The inverse-distance sum at Al in AlH₃⁻ from energy bounds alone

AlH₃⁻ has three equal bonds from Al, spaced evenly about the z axis at the polar angle ∠HAlz, one of them in the yz plane. It has Al–H = 1.64 Å and ∠HAlz = 72°. Ĥ is the Coulomb Hamiltonian of 7 electrons (10 more are frozen) in 7 orbitals: 4a₁² 2e⁴ 5a₁¹ of Hartree–Fock (ROHF) in aug-cc-pVDZ, and the 3 virtual combinations closest to the STO-3G space. Its rounded integrals define a finite-basis problem, not the continuum one. Energies are in mEh, with totals counted from E(ROHF) = −243.628 Eh. The spin-averaged Fock levels are 4a₁ −350 (56% on H), 2e −210 (74% on H), 5a₁ 103, 6a₁ 641 (62% on Al) and 3e 713 (74% on Al). Percentages are uncertified weights of orbitals on sets of like atoms and, below, of vectors in excitations i → a of the ROHF determinant (only the largest are listed).

ψ is the lowest of 404 ²A′ states (in Cs), and A is the inverse-distance sum at Al, Σ1/r over the active electrons, with r measured from the Al nucleus (in a₀⁻¹). Operators are projected on these states. Enclose ⟨A⟩ in ψ from the concavity of the lowest energy of Ĥ + λA, using a sharp floor under the second level and these trial states, found anew at each λ in fixed orbitals: configuration interaction truncated by excitation rank. Bounds are rounded outwards. Widths are taken from the printed bounds; other table entries, intermediate steps and diagnostics use unrounded values.

As exceptions, the worked example's bounds on ⟨A⟩, its δ, each λ* and ratios quoted in the text come from the printed numbers. The Ritz bound U is rounded up, and Temple's L down.

Shell by shell, ROHF gives 2×0.4219 (4a₁) + 4×0.3531 (2e) + 0.3389 (5a₁) ≈ 2.595. A's spectrum lies between A₋ = 2.13 and A₊ = 4.03. With ψ as a trial state, the lowest ²A′ level of Ĥ + λ(A − 2.6) obeys E₀(λ) ≤ E₀(0) + λ(⟨A⟩ − 2.6). So ⟨A⟩ is enclosed by a Ritz bound U ≥ E₀(0) and Temple's L = E − σ²/(β − E) ≤ E₀(±λ), where E and σ are a trial state's mean energy and spread. β is the second level (at λ = 0, 93% 2e → 5a₁) rounded down, and is proved by an untimed Cholesky factorization after lifting the lowest state. λ is in mEh per a₀⁻¹.

CISDT (239 functions) has U = −26.61. At λ = 200, L = −29.147 − 23.677²/(188 + 29.147) ≈ −31.73, so ⟨A⟩ ≥ 2.6 + (−31.73 + 26.61)/200 ≈ 2.574. At λ = −200, L = −33.623 − 31.218²/(194 + 33.623) ≈ −37.91, so ⟨A⟩ ≤ 2.6 + (−26.61 + 37.91)/200 ≈ 2.657.
λ | E | σ | β | L | ⟨A⟩
−1000 | −170.50 | 29.3 | 89 | −173.80 | ≤ 2.748
−500 | −63.56 | 31.4 | 178 | −67.65 | ≤ 2.683
−200 | −33.62 | 31.2 | 194 | −37.91 | ≤ 2.657
−100 | −28.88 | 30.0 | 196 | −32.90 | ≤ 2.663
−50 | −27.44 | 29.2 | 196 | −31.28 | ≤ 2.694
0 | −26.61 | 28.3 | 195 | −30.24 | –
50 | −26.38 | 27.3 | 194 | −29.77 | ≥ 2.536
100 | −26.73 | 26.2 | 192 | −29.87 | ≥ 2.567
200 | −29.15 | 23.7 | 188 | −31.73 | ≥ 2.574
500 | −49.26 | 15.8 | 164 | −50.44 | ≥ 2.552
1000 | −120.56 | 10.9 | 93 | −121.13 | ≥ 2.505

Summed over excited states, the uncertified curvature −E₀″(0) is χ = 2×0.140²/671 (74% 2e → 3e) + 2×0.196²/703 (73% 4a₁ → 6a₁) + 2×0.143²/724 (50% 4a₁ → 6a₁) + 2×0.0530²/779 (27% 2e² → 5a₁ 3e) + … ≈ 0.000238. If the uncertainty δ = U − L(0) = 3.63 and χ stayed constant, ±λ would give a width of 2δ/λ + χλ, which is least, 0.083, at λ* = √(7.26/0.000238) ≈ 170. Of the actual 0.083, rounding aside, about 58% comes from curvature, 38% from the errors of L and the rest from the error of U.

For each trial space, trying round λ in a range set by λ*, the excitation gap and A's spread, and with the width in units of 0.0161, the distance from ROHF's 2.5950 to the uncertified true 2.6111:
trial | dimension | ms each | δ | λ* | best λ tried | lower | upper | width
ROHF | 1 | <0.1 | 170 | 1200 | ±500 | A₋ | 3.3 | 73
CIS | 15 | 0.1 | 170 | 1200 | ±1000 | 2.39 | 2.89 | 31
CISD | 89 | 0.3 | 4.6 | 200 | ±200 | 2.55 | 2.67 | 7.5
CISDT | 239 | 2 | 3.6 | 170 | ±200 | 2.574 | 2.657 | 5.2
CISDTQ | 361 | 4 | 0.029 | 16 | ±20 | 2.6072 | 2.6150 | 0.48
CISDTQ5 | 399 | 5 | 0.015 | 11 | ±10 | 2.6084 | 2.6139 | 0.34

From CISDT to CISDTQ5, δ shrinks 240-fold and the width 15-fold. The ROHF value, 2.59501, is first excluded by CISDTQ, and CISDTQ5 proves that correlation in this space raises ⟨A⟩ by 0.0133 to 0.0189 a₀⁻¹. Of the uncertified shift, 0.0161, changes of occupation (chiefly 4a₁ −0.013, 2e −0.032, 6a₁ +0.020 and 3e +0.024) supply 0.0069. The other 0.0092 is off-diagonal, A_pq times the density matrix, with its largest terms from 2e–3e (4×0.119×0.0102 ≈ 0.0049) and 4a₁–6a₁ (2×0.143×0.0135 ≈ 0.0039).

Varying Al–H, with new orbitals, CISDTQ5 gives:
Al–H | ROHF value | β − U | δ | λ | lower | upper
1.40 Å | 2.832 | 237 | 0.0075 | ±10 | 2.8402 | 2.8438
1.64 Å | 2.595 | 222 | 0.015 | ±10 | 2.6084 | 2.6139
1.90 Å | 2.401 | 194 | 0.028 | ±20 | 2.4228 | 2.4311
2.20 Å | 2.229 | 140 | 0.042 | ±20 | 2.264 | 2.276
2.60 Å | 2.064 | 71 | 0.036 | ±10 | 2.122 | 2.134

So ⟨A⟩ falls at each step from 1.40 Å to 2.60 Å.